Raising a lower bound with batches of operators: 4 electrons in 6 orbitals of CaN⁺ at 2.85 Å

CaN⁺, with its nuclei 2.85 Å apart along z. We keep 4 electrons in 6 localized ROHF/def2-TZVP orbitals of the triplet, and freeze the other 22. Filled in the mean field: 1 = σ(Ca–N). Half filled: 2 = px(N), 3 = py(N). Empty: 4 = σ*(Ca–N), 5 = px(Ca), 6 = py(Ca).

Let a_p and b_p remove an up and a down electron from orbital p, and E_pq = a_p†a_q + b_p†b_q. Then H = Σ h_pq E_pq + ½ Σ (pq|rs) (E_pq E_rs − δ_qr E_ps) is defined by these rounded integrals, with h_pq = h_qp and (pq|rs) = (qp|rs) = (rs|pq). Any others are set to zero. That can drop small repulsion integrals, apart from their mean field, which we add to h. With that and the rounding, this H is only a model of the active space. Energies are in millihartree.
h11 = −2016, h22 = −2113, h33 = −2113, h44 = −1290, h55 = −788, h66 = −788, h14 = 430, h25 = 93, h36 = 93
(11|11) = 514, (11|22) = 496, (11|33) = 496, (11|44) = 333, (11|55) = 180, (11|66) = 180, (22|22) = 665, (22|33) = 599, (22|44) = 324, (22|55) = 159, (22|66) = 157, (33|33) = 665, (33|44) = 324, (33|55) = 157, (33|66) = 159, (44|44) = 265, (44|55) = 188, (44|66) = 188, (55|55) = 204, (55|66) = 180, (66|66) = 204
(12|12) = 36, (13|13) = 36, (14|14) = 90, (15|15) = 7, (16|16) = 7, (23|23) = 33, (24|24) = 12, (25|25) = 6, (34|34) = 12, (36|36) = 6, (45|45) = 31, (46|46) = 31, (56|56) = 12
(11|14) = −128, (11|25) = −26, (11|36) = −26, (22|14) = −159, (22|25) = −49, (22|36) = −42, (33|14) = −159, (33|25) = −42, (33|36) = −49, (44|14) = −48, (44|25) = −11, (44|36) = −11, (55|14) = 17, (55|25) = 3, (55|36) = 2, (66|14) = 17, (66|25) = 2, (66|36) = 3
(12|15) = 2, (12|24) = −15, (12|45) = 9, (13|16) = 2, (13|34) = −15, (13|46) = 9, (14|25) = 19, (14|36) = 19, (15|24) = 4, (15|45) = 14, (16|34) = 4, (16|46) = 14, (23|26) = −3, (23|35) = −3, (24|45) = 3, (25|36) = 5, (34|46) = 3

E₀ is the lowest energy of this finite-basis H for 4 electrons with total spin 1. ⟨H⟩ is linear in the moments γ_pq = ⟨E_pq⟩ and Γ(pq|rs) = ⟨E_pq E_rs⟩ − δ_qr γ_ps, the spin-free one- and two-electron reduced density matrices (RDMs). As H is real, we can take the state to be real, with γ_pq = γ_qp and Γ(pq|rs) = Γ(rs|pq) = Γ(qp|sr). Minimizing ⟨H⟩ over all values of the moments that meet a chosen set of necessary conditions is a semidefinite program, and gives a lower bound (the variational 2-RDM method, or bootstrap).

Our operators are the excitations E_pq, the triplet excitations M_pq = √6 b_p†a_q, the singlet pairs S_pq = b_q a_p + b_p a_q, the triplet pairs T_pq = √6 a_q a_p, the hole pairs S† and T†, and c_p = √2 a_p and c†. The square roots only clear fractions. Averaging a state over all directions of its spin leaves γ and Γ unchanged, so we always do so, for trial states too. Then γ and Γ determine the averages of our operators' products, through ⟨a_p†a_q⟩ = γ_pq/2, ⟨a_p†b_r†b_s a_q⟩ = [2Γ(pq|rs) + Γ(ps|rq)]/6 and ⟨a_p†a_r†a_s a_q⟩ = [Γ(pq|rs) − Γ(ps|rq)]/6, and the same with a and b exchanged.

The N-representability conditions that we impose are:
- Sum rules, two for the number of electrons and one for the total spin: Σ γ_pp = 4, Σ_r Γ(pq|rr) = 3γ_pq and Σ Γ(pq|qp) = −4.
- The square O†O has ⟨O†O⟩ ≥ 0 for every real combination O of the operators in a chosen basis, so that their moment matrix ⟨A†B⟩ is positive semidefinite. It has a block for each type of operator, and the constant 1 counts as type E. Complete blocks give the P (S, T), Q (S†, T†) and G (E, M) conditions.

For a cubic operator O, the three-body terms cancel in the anticommutator {O†, O} = O†O + OO†, which we take as its square. So ⟨{O†, O}⟩ ≥ 0 is one more condition on the same moments (Erdahl). Cubic operators in the basis get blocks of their own, with entries ⟨{A†, B}⟩. The blocks Ec and Ma hold the products E_pq c_r (spin 1/2) and M_pq a_r (spin 3/2), and if complete they give the T2 condition. Sc and Ta hold S_pq c_r (spin 1/2) and T_pq a_r (spin 3/2), and give T1. Not all are independent, as S_pq c_r + S_qr c_p + S_rp c_q = 0.

This H is small enough to diagonalize, so we do that first. To make a trial state, we take the main kets of the exact lowest state, and optimize and round their amplitudes. This trial state, which we don't normalize, gives an upper bound. In its kets, pq creates the singlet pair a_p†b_q† + a_q†b_p†, pp creates a_p†b_p†, and a lone p creates a_p†.
ψ = 500|11 2 3⟩ − 93|24 1 3⟩ − 89|44 2 3⟩ − 47|23 1 4⟩ − 18|14 2 3⟩ − 9|14 2 6⟩ + 9|14 3 5⟩ + 6|44 2 6⟩ − 6|44 3 5⟩ + 6|45 1 3⟩ − 6|46 1 2⟩ + 5|11 2 6⟩ − 5|11 3 5⟩ − 3|11 5 6⟩ + |14 5 6⟩
Its energy is U ≈ −5289.540, and its correlation energy, counted from its first ket, is 24. The orbitals hold 1.90, 1.00, 1.00, 0.10, 0.00 and 0.00 electrons. By the gap we mean U minus the lower bound, and by a gain or loss a rise or fall of the lower bound. We also use E₀ to judge our progress and decide when to stop.

We start with every linear and quadratic operator in the basis. The bound is then −5291.619.

For a large molecule, one solve for each operator is too slow, so here we add batches of up to 8. A candidate is an operator or small group that would give its block a negative eigenvalue at the minimizer, and its square is that of the lowest eigenvector. In each round we shortlist up to 80 candidates, by cheap estimates that use ψ. Choices are made before rounding, and ties or very near ties are broken arbitrarily. Gains, losses and computed bounds follow from the rounded gaps, so a very small gain or loss shows as zero. Moments, matrix entries, weights and other diagnostics are each rounded from unrounded values, so they can disagree in the last digits, or show as zero when small. Numbers are computed in floating point unless they are called proved. Proved bounds are rounded outwards, and the windows between them come from the printed numbers, as do percentages. By the minimizer we mean the optimal moments, taken near their analytic centre if they aren't unique.

If a square averages to −v at the minimizer, forcing it up to zero should raise the bound by about kv²/2, where k is its stiffness. A new operator often gains more than that, since it allows other squares too. One extra solve gives the stiffness of every square: 1/k = gᵀ(∇²Φ)⁻¹g, where g is the gradient of that average with respect to the independent moments, and Φ = −μ Σ log det is the interior-point solver's barrier, summed over the blocks and scalar inequalities, at the central path's point with μ = gap/200.

Candidates can overlap, if they push the minimizer the same way. With C_ij = g_iᵀ(∇²Φ)⁻¹g_j, the overlap of two is C_ij/√(C_ii C_jj), and a batch's joint estimate is the maximum of w·v − wᵀCw/2 over weights w ≥ 0. We fill batches in several ways: by violation per operator, by estimate per operator, by whatever adds most to the joint estimate per operator, and by estimate within each of the two most promising blocks, if that gives a full batch that is new. To offset the factors √6, we divide the violations in blocks Ma and Ta by 1.5 before comparing them. We then solve again for each batch and keep the best. The gains of single candidates and pairs are shown only for comparison, and the pairs are mostly those with the lowest and highest overlaps.

The dual solution is a certificate: it writes ⟨H⟩ as the bound plus nonnegative terms, such as weighted squares. A term's slack is its value in ψ, so the slacks add up to the gap and show where the bound, or ψ, falls short. In a tight certificate, an operator's square can therefore have a large weight only if the operator nearly annihilates ψ. A certificate's split into squares isn't unique, so squares that we quote in different places can come from different splits.

Round 1. The gap is 2.079.
Terms with most slack, taking at most one from each block: the square of M14 + 0.37 M25 + 0.37 M36 + 0.29 M11 + … with weight 51 has 0.6; the square of E45 + 0.83 E12 + 0.44 E15 − 0.2 E24 + … with weight 46 has 0.27.
The candidates in any of the batches:
add | lowest eigenvector of the enlarged matrix | eigenvalue −v | eigenvector's square in ψ | k | kv²/2 | gain
E21c1, E21c4, E24c1, E24c4 | 0.7 E21c4 − 0.7 E24c1 − 0.2 E24c4 + 0.2 E21c1 | −0.087 | 0.0005 | 250 | 0.95 | 0.529
E31c1, E31c4, E34c1, E34c4 | 0.7 E31c4 − 0.7 E34c1 − 0.2 E34c4 + 0.2 E31c1 | −0.087 | 0.0005 | 250 | 0.95 | 0.529
S11c2, S12c4, S24c1, S44c2 | 0.7 S24c1 − 0.7 S12c4 − 0.1 S44c2 + 0.1 S11c2 | −0.094 | 0.0007 | 220 | 1.0 | 0.511
S11c3, S13c4, S34c1, S44c3 | 0.7 S34c1 − 0.7 S13c4 − 0.1 S44c3 + 0.1 S11c3 | −0.094 | 0.0006 | 220 | 1.0 | 0.511
S13c4, S34c1, S44c3 | 0.8 S13c4 − 0.5 S34c1 + 0.1 S44c3 | −0.052 | 0.035 | 180 | 0.24 | 0.221
S44c1 | S44c1 | −0.036 | 0 | 360 | 0.23 | 0.157
Some pairs of them:
one | other | overlap | gain from both
E21c1, E21c4, E24c1, E24c4 | S11c2, S12c4, S24c1, S44c2 | 0.95 | 0.529
E31c1, E31c4, E34c1, E34c4 | S11c3, S13c4, S34c1, S44c3 | 0.95 | 0.529
S11c2, S12c4, S24c1, S44c2 | S13c4, S34c1, S44c3 | 0.04 | 0.880
The batches:
filled by | candidates | sum of estimates | joint estimate | gain
most violated | S44c1; S11c2, S12c4, S24c1, S44c2; S13c4, S34c1, S44c3 | 1.47 | 1.3 | 0.880
highest estimates | S11c2, S12c4, S24c1, S44c2; S11c3, S13c4, S34c1, S44c3 | 2.0 | 1.8 | 1.470
best joint estimate | S11c2, S12c4, S24c1, S44c2; S11c3, S13c4, S34c1, S44c3 | 2.0 | 1.8 | 1.470
block Ec only | E21c1, E21c4, E24c1, E24c4; E31c1, E31c4, E34c1, E34c4 | 1.90 | 1.8 | 1.575
We keep E21c1, E21c4, E24c1, E24c4, E31c1, E31c4, E34c1 and E34c4.

Round 2. The gap is 0.504.
Slack in each block or other part of the certificate, leaving out any that rounds to zero: E 0.19, M 0.03, S 0.10, S† 0.10, T 0.06, Ec 0.02.
The candidates in any of the batches:
add | eigenvector | −v | in ψ | k | kv²/2 | gain
E11c5, E22c5, E44c5 | 0.6 E21c4 + 0.6 E22c5 − 0.4 E24c1 − 0.3 E44c5 + … | −0.013 | 0.0013 | 590 | 0.050 | 0.039
E11c6, E33c6, E44c6 | 0.6 E31c4 + 0.6 E33c6 − 0.4 E34c1 − 0.3 E44c6 + … | −0.013 | 0.0013 | 590 | 0.050 | 0.039
E23c6 | 0.7 E23c6 + 0.6 E21c4 − 0.4 E24c1 + 0.1 E21c1 + … | −0.0085 | 0.0010 | 1700 | 0.061 | 0.040
E32c5 | 0.7 E32c5 + 0.6 E31c4 − 0.4 E34c1 + 0.1 E31c1 + … | −0.0085 | 0.0010 | 1700 | 0.061 | 0.040
E45c4 | 0.8 E21c4 − 0.5 E24c1 + 0.2 E21c1 + 0.1 E45c4 + … | −0.0014 | 0.0020 | 11000 | 0.011 | 0.021
E46c4 | 0.8 E31c4 − 0.5 E34c1 + 0.2 E31c1 + 0.1 E46c4 + … | −0.0014 | 0.0020 | 11000 | 0.011 | 0.021
E51c1 | 0.9 E21c4 − 0.4 E24c1 + 0.2 E21c1 − 0.021 E51c1 + … | −0.00075 | 0.000064 | 72000 | 0.020 | 0.017
E54c4 | 0.9 E21c4 − 0.4 E24c1 − 0.2 E24c4 + 0.1 E54c4 + … | −0.0012 | 0.00017 | 59000 | 0.042 | 0.028
E61c1 | 0.9 E31c4 − 0.4 E34c1 + 0.2 E31c1 − 0.021 E61c1 + … | −0.00075 | 0.000051 | 72000 | 0.020 | 0.017
E64c4 | 0.9 E31c4 − 0.4 E34c1 − 0.2 E34c4 + 0.1 E64c4 + … | −0.0012 | 0.00016 | 59000 | 0.042 | 0.028
S11c2, S12c4, S22c5 | 0.9 S22c5 + 0.5 S12c4 − 0.04 S11c2 | −0.011 | 0.0076 | 910 | 0.055 | 0.051
S11c3, S13c4, S33c6 | 0.9 S33c6 + 0.5 S13c4 − 0.04 S11c3 | −0.011 | 0.0076 | 910 | 0.055 | 0.051
S11c4 | S11c4 | −0.0041 | 0 | 1400 | 0.012 | 0.016
S12c4, S22c5 | S22c5 + 0.3 S12c4 | −0.0074 | 0.0085 | 1300 | 0.036 | 0.034
S12c5, S22c4, S24c5 | 0.9 S22c4 + 0.3 S12c5 − 0.06 S24c5 | −0.010 | 0.0025 | 99 | 0.005 | 0.007
S23c4 | S23c4 | −0.0016 | 0.0031 | 9200 | 0.012 | 0.008
Some pairs of them:
one | other | overlap | gain from both
E11c5, E22c5, E44c5 | E32c5 | 0.96 | 0.040
E11c6, E33c6, E44c6 | E23c6 | 0.96 | 0.040
E45c4 | E46c4 | −0.46 | 0.049
E61c1 | S12c5, S22c4, S24c5 | 0.05 | 0.023
The batches:
filled by | candidates | sum of estimates | joint estimate | gain
most violated | E23c6; E32c5; E11c5, E22c5, E44c5; E11c6, E33c6, E44c6 | 0.222 | 0.21 | 0.094
highest estimates | E23c6; E32c5; E54c4; E64c4; E51c1; E61c1; S12c4, S22c5 | 0.282 | 0.26 | 0.171
best joint estimate | E23c6; E32c5; E54c4; E64c4; S11c4; S12c5, S22c4, S24c5 | 0.223 | 0.28 | 0.160
block Ec only | E23c6; E32c5; E54c4; E64c4; E51c1; E61c1; E45c4; E46c4 | 0.268 | 0.26 | 0.158
block Sc only | S11c2, S12c4, S22c5; S11c3, S13c4, S33c6; S23c4; S11c4 | 0.134 | 0.18 | 0.100
We keep E23c6, E32c5, E51c1, E54c4, E61c1, E64c4, S12c4 and S22c5. To see why E54c4 and E51c1 go together, note that E54c4|44 2 3⟩ = E51c1|11 2 3⟩. These kets have amplitudes −89 and 500 in ψ, so they cancel in E54c4 + 0.18 E51c1. Its square averages to 0.00071 in ψ, against 0.059 for E54c4 alone. The new certificate has E51c1 in the square of E21c4 − 0.61 E24c1 + 0.49 E54c4 + 0.06 E51c1 + …, with weight 18.

Round 3. The gap is 0.333.
Slack by part: E 0.087, M 0.021, S 0.074, S† 0.060, T 0.047, Ec 0.009, Sc 0.035.
Terms with most slack: the square of S11† − 0.49 S14† + 0.34 S33† + 0.34 S22† + … with weight 26 has 0.06; the square of S22c5 + … with weight 5.6 has 0.035; the square of S55 + 0.99 S66 + 0.38 S14 + 0.32 S36 + … with weight 33 has 0.034.
The candidates in any of the batches:
add | eigenvector | −v | in ψ | k | kv²/2 | gain
E13c3 | E13c3 | −0.0016 | 0.0015 | 810 | 0.001 | 0.001
E15c4 | 0.8 E21c4 − 0.5 E24c1 + 0.4 E54c4 + 0.005 E15c4 + … | −0.000079 | 0.00021 | 260000 | 0.001 | 0.002
E16c4 | 0.8 E31c4 − 0.5 E34c1 + 0.4 E64c4 + 0.004 E16c4 + … | −0.000075 | 0.00019 | 280000 | 0.001 | 0.002
E45c1 | 0.8 E21c4 − 0.5 E24c1 + 0.4 E54c4 + 0.023 E45c1 + … | −0.000082 | 0.00021 | 280000 | 0.001 | 0.002
E46c1 | 0.7 E31c4 − 0.5 E34c1 + 0.4 E64c4 + 0.019 E46c1 + … | −0.000058 | 0.00017 | 340000 | 0.001 | 0.002
E51c4 | 0.7 E21c4 − 0.6 E24c1 + 0.3 E54c4 + 0.2 E51c4 + … | −0.00089 | 0.00086 | 9700 | 0.004 | 0.008
E56c6 | 0.9 E23c6 + 0.4 E56c6 + 0.1 E24c1 + 0.03 E24c4 + … | −0.00042 | 0.00053 | 19000 | 0.002 | 0.001
E61c4 | 0.7 E31c4 − 0.6 E34c1 + 0.3 E64c4 + 0.1 E61c4 + … | −0.00038 | 0.00044 | 18000 | 0.001 | 0.004
S11c2, S11c5, S14c5, S44c5 | 0.9 S11c5 − 0.4 S14c5 + 0.2 S12c4 + 0.2 S22c5 + … | −0.0056 | 0.00074 | 2700 | 0.042 | 0.034
S11c4 | S11c4 | −0.0027 | 0 | 1300 | 0.005 | 0.005
S14c2 | S22c5 − 0.2 S14c2 + 0.1 S12c4 | −0.0013 | 0.0066 | 4000 | 0.003 | 0.005
S22c4, S25c1 | S22c4 − 0.2 S25c1 | −0.0077 | 0.0026 | 56 | 0.002 | 0.002
S24c1 | 0.9 S22c5 + 0.3 S12c4 + 0.2 S24c1 | −0.0012 | 0.0060 | 5300 | 0.004 | 0.005
S33c4 | S33c4 | −0.0036 | 0.0061 | 52 | <0.001 | 0.000
S33c5 | 0.8 S22c5 + 0.5 S33c5 + … | −0.00090 | 0.0080 | 4500 | 0.002 | 0.002
S33c6 | S33c6 | −0.0030 | 0.0062 | 2400 | 0.011 | 0.009
Some pairs of them:
one | other | overlap | gain from both
E13c3 | S33c4 | 0.98 | 0.001
E46c1 | E51c4 | −0.03 | 0.010
S14c2 | S24c1 | 1.00 | 0.005
S22c4, S25c1 | S33c4 | −0.97 | 0.032
The batches:
filled by | candidates | sum of estimates | joint estimate | gain
most violated | S22c4, S25c1; S33c4; S33c6; S11c4; E13c3; S14c2; S24c1 | 0.026 | 0.078 | 0.047
highest estimates | S33c6; S11c2, S11c5, S14c5, S44c5; S11c4; E51c4; S24c1 | 0.066 | 0.047 | 0.040
best joint estimate | S33c6; S11c2, S11c5, S14c5, S44c5; S33c5; E16c4; E15c4 | 0.057 | 0.058 | 0.053
block Sc only | S33c6; S11c2, S11c5, S14c5, S44c5; S11c4; S24c1; S14c2 | 0.065 | 0.047 | 0.039
block Ec only | E51c4; E56c6; E61c4; E13c3; E45c1; E15c4; E16c4; E46c1 | 0.012 | 0.008 | 0.021
We keep E15c4, E16c4, S11c2, S11c5, S14c5, S33c5, S33c6 and S44c5.

Round 4. The gap is 0.280.
The candidates in any of the batches:
add | eigenvector | −v | in ψ | k | kv²/2 | gain
E13c3, E43c3, E46c3 | 0.8 E43c3 + 0.6 E13c3 + 0.06 E46c3 | −0.00087 | 0.00028 | 10000 | 0.004 | 0.011
E32c4 | E32c4 | −0.0015 | 0.0030 | 260 | <0.001 | 0.000
E46c4 | 0.8 E31c4 − 0.5 E34c1 + 0.4 E64c4 − 0.03 E46c4 + … | −0.00013 | 0.00042 | 220000 | 0.002 | 0.003
E56c6 | 0.9 E23c6 + 0.5 E56c6 + 0.2 E24c1 + 0.04 E24c4 + … | −0.00053 | 0.00048 | 18000 | 0.003 | 0.003
E61c4 | 0.7 E31c4 − 0.6 E34c1 + 0.3 E64c4 + 0.1 E61c4 + … | −0.00040 | 0.00068 | 21000 | 0.002 | 0.005
E63c6 | 0.7 E31c4 − 0.5 E34c1 + 0.4 E64c4 − 0.1 E63c6 + … | −0.00011 | 0.00036 | 410000 | 0.002 | 0.003
E65c5 | 0.9 E32c5 + 0.4 E65c5 + 0.1 E34c1 − 0.05 E31c4 + … | −0.00060 | 0.00049 | 16000 | 0.003 | 0.003
S11c3, S11c6, S14c6, S44c6 | 0.7 S11c6 + 0.6 S33c6 − 0.4 S14c6 + 0.1 S44c6 + … | −0.0041 | 0.0027 | 4900 | 0.041 | 0.030
S11c4 | S11c4 | −0.0021 | 0 | 1200 | 0.003 | 0.003
S11c4, S33c1, S36c4 | 0.7 S33c1 + 0.7 S11c4 + 0.06 S36c4 | −0.0075 | 0.0023 | 150 | 0.004 | 0.015
S11c4, S36c4 | S11c4 + 0.03 S36c4 | −0.0037 | 0.0016 | 1400 | 0.010 | 0.011
S14c3 | S33c6 − 0.2 S14c3 | −0.0010 | 0.0068 | 2900 | 0.001 | 0.003
S22c4 | S22c4 | −0.0048 | 0.0061 | 62 | 0.001 | 0.001
S23c6 | 0.6 S23c6 + 0.5 S11c5 + 0.5 S33c5 − 0.3 S14c5 + … | −0.0012 | 0.0031 | 18000 | 0.013 | 0.018
S36c5 | 0.9 S11c5 − 0.4 S14c5 + 0.2 S33c5 + 0.03 S36c5 + … | −0.0013 | 0.0023 | 8500 | 0.007 | 0.011
S44c2 | 0.6 S11c5 + 0.5 S12c4 + 0.5 S22c5 + 0.025 S44c2 + … | −0.00043 | 0.0022 | 27000 | 0.002 | 0.005
Some pairs of them:
one | other | overlap | gain from both
E32c4 | S22c4 | 0.98 | 0.001
E46c4 | S14c3 | 0.11 | 0.005
S11c4 | S36c5 | −0.35 | 0.019
S11c4, S33c1, S36c4 | S22c4 | 0.88 | 0.021
The batches:
filled by | candidates | sum of estimates | joint estimate | gain
most violated | S22c4; S11c4, S33c1, S36c4; E32c4; S36c5; S23c6; S14c3 | 0.026 | 0.014 | 0.035
highest estimates | S23c6; S11c3, S11c6, S14c6, S44c6; S36c5; S11c4, S36c4 | 0.071 | 0.049 | 0.041
best joint estimate | S23c6; S11c3, S11c6, S14c6, S44c6; S11c4; S44c2; E65c5 | 0.062 | 0.054 | 0.051
block Ec only | E65c5; E56c6; E63c6; E46c4; E61c4; E13c3, E43c3, E46c3 | 0.016 | 0.011 | 0.025
We keep E65c5, S11c3, S11c4, S11c6, S14c6, S23c6, S44c2 and S44c6. Since E65c5 takes an electron from the nearly empty px(Ca), and its adjoint takes an electron from the nearly empty py(Ca), both nearly annihilate ψ, and its square averages to only 0.0015 there. The new certificate has E65c5 in the square of E32c5 + 0.79 E65c5 − 0.74 E31c4 + 0.47 E34c1 + …, with weight 6.1.

Round 5. The gap is 0.229.
Slack by part: E 0.054, M 0.008, S 0.067, T 0.023, Ec 0.013, Sc 0.064.
Terms with most slack: the square of S11c5 + S12c4 + 0.91 S23c6 + 0.86 S22c5 + … with weight 5.2 has 0.06; the square of S66 + S55 + 0.16 S36 + 0.14 S14 + … with weight 53 has 0.036.
The candidates in any of the batches:
add | eigenvector | −v | in ψ | k | kv²/2 | gain
E12c2 | E12c2 | −0.0013 | 0.0015 | 1300 | 0.001 | 0.001
E23c1, E26c1, E53c4 | E23c1 + 0.1 E53c4 − 0.09 E26c1 | −0.0027 | 0.0014 | 340 | 0.001 | 0.001
E23c1, E53c4 | E23c1 + 0.1 E53c4 | −0.0018 | 0.0021 | 330 | 0.001 | 0.001
E32c4 | E32c4 | −0.00067 | 0.0030 | 320 | <0.001 | 0.000
E45c4 | 0.7 E21c4 − 0.5 E24c1 + 0.3 E54c4 − 0.03 E45c4 + … | −0.00010 | 0.00030 | 150000 | 0.001 | 0.002
E56c6 | 0.6 E23c6 − 0.5 E21c4 + 0.5 E24c1 + 0.4 E56c6 + … | −0.00013 | 0.00023 | 43000 | <0.001 | 0.000
E61c4 | 0.7 E31c4 − 0.5 E34c1 + 0.3 E64c4 + 0.07 E61c4 + … | −0.00013 | 0.00029 | 68000 | 0.001 | 0.002
E63c6 | 0.7 E31c4 − 0.5 E34c1 + 0.4 E64c4 − 0.1 E63c6 + … | −0.000062 | 0.00024 | 390000 | 0.001 | 0.002
S13c4 | 0.8 S11c6 − 0.4 S14c6 + 0.3 S33c6 + 0.2 S13c4 + … | −0.00052 | 0.0012 | 33000 | 0.004 | 0.004
S14c2 | 0.8 S12c4 + 0.5 S11c5 + 0.3 S14c2 − 0.2 S14c5 + … | −0.00025 | 0.00012 | 28000 | 0.001 | 0.001
S15c4 | 0.5 S12c4 + 0.5 S11c5 + 0.4 S23c6 − 0.05 S15c4 + … | −0.00010 | 0.0019 | 280000 | 0.001 | 0.002
S22c4 | S22c4 − 0.3 S11c4 | −0.0058 | 0.0057 | 92 | 0.002 | 0.004
S22c4, S25c1 | S22c4 − 0.2 S25c1 − 0.1 S11c4 | −0.0094 | 0.0025 | 88 | 0.004 | 0.006
S25c4 | S11c4 + 0.022 S25c4 | −0.00094 | 0.00094 | 2400 | 0.001 | 0.002
S25c6 | 0.9 S11c6 − 0.4 S14c6 + 0.1 S44c6 + 0.018 S25c6 + … | −0.00063 | 0.0011 | 8500 | 0.002 | 0.003
S33c1, S36c4 | 0.9 S33c1 + 0.5 S11c4 + 0.05 S36c4 | −0.0064 | 0.0021 | 110 | 0.002 | 0.004
S45c1 | 0.5 S12c4 + 0.5 S11c5 + 0.4 S23c6 + 0.06 S45c1 + … | −0.00010 | 0.0020 | 250000 | 0.001 | 0.002
S55c2 | 0.8 S11c5 + 0.4 S12c4 − 0.4 S14c5 − 0.009 S55c2 + … | −0.00030 | 0.00093 | 26000 | 0.001 | 0.004
S66c3 | 0.9 S11c6 − 0.4 S14c6 + 0.3 S33c6 − 0.009 S66c3 + … | −0.00031 | 0.0011 | 27000 | 0.001 | 0.002
Some pairs of them:
one | other | overlap | gain from both
E12c2 | E23c1, E53c4 | 0.98 | 0.001
E23c1, E53c4 | E32c4 | 0.99 | 0.001
S13c4 | S25c4 | −0.14 | 0.007
S15c4 | S45c1 | 1.00 | 0.002
The batches:
filled by | candidates | sum of estimates | joint estimate | gain
most violated | S22c4; S33c1, S36c4; E12c2; S25c4; E23c1, E53c4; E32c4 | 0.007 | 0.003 | 0.009
highest estimates | S13c4; S22c4, S25c1; S25c6; S15c4; S66c3; S45c1; S55c2 | 0.014 | 0.009 | 0.017
best joint estimate | S13c4; S25c4; S14c2; E63c6; S22c4, S25c1; S15c4; E56c6 | 0.012 | 0.012 | 0.016
block Ec only | E12c2; E63c6; E45c4; E61c4; E23c1, E26c1, E53c4; E56c6 | 0.005 | 0.003 | 0.007
We keep S13c4, S15c4, S22c4, S25c1, S25c6, S45c1, S55c2 and S66c3.

Round 6. The gap is 0.212.
The candidates in any of the batches:
add | eigenvector | −v | in ψ | k | kv²/2 | gain
E13c3, E43c3, E46c3 | E13c3 + 0.3 E43c3 + 0.07 E46c3 | −0.0012 | 0.00056 | 6000 | 0.004 | 0.009
E23c4, E56c4 | 0.9 E23c4 + 0.5 E56c4 | −0.0011 | 0.00041 | 2600 | 0.002 | 0.005
E51c4 | 0.7 E24c1 − 0.7 E21c4 + 0.2 E24c4 − 0.1 E51c4 + … | −0.00023 | 0.00031 | 25000 | 0.001 | 0.002
E56c6 | 0.6 E23c6 − 0.5 E21c4 + 0.5 E24c1 + 0.4 E56c6 + … | −0.00014 | 0.00018 | 44000 | <0.001 | 0.001
E61c4 | 0.7 E31c4 − 0.5 E34c1 + 0.3 E64c4 + 0.06 E61c4 + … | −0.00010 | 0.00022 | 90000 | <0.001 | 0.002
E62c5 | 0.8 E32c5 + 0.5 E65c5 + 0.3 E31c4 − 0.2 E62c5 + … | −0.000048 | 0.00018 | 61000 | <0.001 | 0.001
S14c3 | 0.7 S33c6 + 0.5 S11c6 − 0.4 S14c6 − 0.2 S14c3 + … | −0.00028 | 0.0037 | 14000 | 0.001 | 0.002
S15c2 | 0.9 S22c4 − 0.4 S11c4 − 0.2 S25c1 − 0.05 S15c2 | −0.00019 | 0.0021 | 780 | <0.001 | 0.001
S22c1 | 0.7 S22c4 + 0.7 S22c1 − 0.3 S11c4 − 0.3 S25c1 | −0.00060 | 0.0033 | 1300 | <0.001 | 0.001
S24c1 | 0.6 S11c5 + 0.6 S12c4 − 0.4 S24c1 − 0.2 S14c5 + … | −0.00041 | 0.00050 | 6900 | 0.001 | 0.001
S24c5 | 0.9 S22c4 + 0.3 S11c4 − 0.2 S25c1 − 0.021 S24c5 | −0.00077 | 0.0020 | 510 | <0.001 | 0.001
S33c4 | 0.9 S33c4 − 0.4 S11c4 + 0.3 S22c4 − 0.05 S25c1 | −0.0035 | 0.0048 | 580 | 0.004 | 0.003
S33c4, S36c1 | S33c4 − 0.2 S36c1 + 0.2 S22c4 − 0.1 S11c4 + … | −0.0066 | 0.0025 | 410 | 0.009 | 0.016
S34c1 | 0.6 S33c6 + 0.5 S11c6 + 0.4 S13c4 + 0.1 S34c1 + … | −0.00026 | 0.0033 | 19000 | 0.001 | 0.002
S36c4 | S11c4 + 0.016 S36c4 + … | −0.00049 | 0.00053 | 4500 | 0.001 | 0.002
S44c1 | S11c4 + 0.2 S44c1 − 0.03 S25c1 + 0.03 S22c4 | −0.00052 | 0.000077 | 4400 | 0.001 | 0.002
S44c3 | 0.6 S13c4 + 0.5 S11c6 + 0.5 S33c6 + 0.03 S44c3 + … | −0.00073 | 0.0020 | 16000 | 0.004 | 0.006
Some pairs of them:
one | other | overlap | gain from both
E13c3, E43c3, E46c3 | E61c4 | 0.04 | 0.009
E23c4, E56c4 | S24c5 | −0.88 | 0.009
E23c4, E56c4 | S33c4, S36c1 | 0.90 | 0.016
S14c3 | S34c1 | 1.00 | 0.002
The batches:
filled by | candidates | sum of estimates | joint estimate | gain
most violated | S33c4; S24c5; S44c3; S22c1; E23c4, E56c4; S44c1; S36c4 | 0.012 | 0.019 | 0.033
highest estimates | S33c4, S36c1; S44c3; E13c3, E43c3, E46c3; E23c4, E56c4 | 0.019 | 0.013 | 0.022
best joint estimate | S33c4, S36c1; S24c5; E62c5; S44c1; E56c6; S44c3; S15c2 | 0.014 | 0.044 | 0.072
block Sc only | S33c4, S36c1; S44c3; S34c1; S24c1; S44c1; S14c3; S36c4 | 0.018 | 0.016 | 0.050
block Ec only | E13c3, E43c3, E46c3; E23c4, E56c4; E51c4; E61c4; E56c6 | 0.007 | 0.005 | 0.013
We keep E56c6, E62c5, S15c2, S24c5, S33c4, S36c1, S44c1 and S44c3. Since E56c6 takes an electron from the nearly empty py(Ca), and its adjoint takes an electron from the nearly empty px(Ca), both nearly annihilate ψ, and its square averages to only 0.0015 there. The new certificate has E56c6 in the square of E23c6 + 0.92 E56c6 + 0.06 E21c4 + …, with weight 11.

With 48 operators added, the bound is −5289.680 and the gap is 0.140. We stop here, because little is left to gain in this way.

To judge what completing one block would gain, we can add up kv²/2 over the negative eigenvectors that it would have at the last minimizer:
block | lowest eigenvalue | Σ kv²/2 | gain
Ec | −0.0017 | 0.066 | 0.053
Ma | 0.0003 | 0 | 0.000
Sc | −0.0030 | 0.057 | 0.039
Ta | 0.033 | 0 | 0.000
Completing every cubic block would leave a gap of 0.075.

Call an orbital full if it holds over 1.5 electrons in ψ, empty if under 0.5, and otherwise half-full. This is what the bound loses when a whole class of operators is taken out of the basis, leaving aside the constant and any linear operators:
block | takes electrons from | puts them into | operators | loss
Ec | empty, empty | full | 2 | 0.000
Ec | full, full | half-full | 2 | 0.975
Ec | empty, full | half-full | 4 | 0.999
Ec | empty, half-full | half-full | 2 | 0.014
Ec | empty, empty | half-full | 2 | 0.983
Ec | full, full | empty | 2 | 0.000
Ec | empty, empty | empty | 4 | 0.006
Ec | empty, half-full | empty | 1 | 0.000
Sc | full, full, half-full | – | 2 | 0.009
Sc | empty, full, full | – | 3 | 0.079
Sc | empty, full, half-full | – | 5 | 0.098
Sc | empty, empty, full | – | 5 | 0.059
Sc | empty, half-full, half-full | – | 6 | 0.139
Sc | empty, empty, half-full | – | 6 | 0.028
Sc | empty, empty, empty | – | 2 | 0.009

The sum-of-squares certificate for the conditions that we chose, rounded to rational numbers and verified in exact arithmetic, proves E₀ ≥ −5289.680. These are some of its main squares:
weight | operator | slack
138 | E14 + 0.63 E55 + 0.62 E66 − 0.7 + … | 0.025
66 | S14c5 + 0.99 S15c4 + 0.99 S45c1 + … | <0.0001
17 | E31c4 − 0.66 E34c1 − 0.25 E34c4 + 0.25 E31c1 + … | 0.001
16 | E21c4 − 0.67 E24c1 − 0.25 E24c4 + 0.25 E21c1 + … | 0.001
4.5 | S11c6 − 0.55 S14c6 + 0.37 S13c4 + 0.14 S44c6 + … | 0.001
4.2 | S11c5 + 0.57 S45c1 + 0.52 S15c4 + 0.47 S12c4 + … | 0.001
Note that (S11c6)†|44 2 3⟩ = (S44c6)†|11 2 3⟩. These kets have amplitudes −89 and 500 in ψ, so they cancel in the adjoint of S11c6 + 0.18 S44c6. Its square averages to 0.0028 in ψ, against 0.24 for S11c6 alone.

With the trial state, we have proved −5289.680 ≤ E₀ ≤ −5289.539, a window of 0.141, or 0.59% of ψ's correlation energy. Our earlier diagonalization gave E₀ ≈ −5289.574, so the lower bound is off by 0.106 and the upper by 0.035.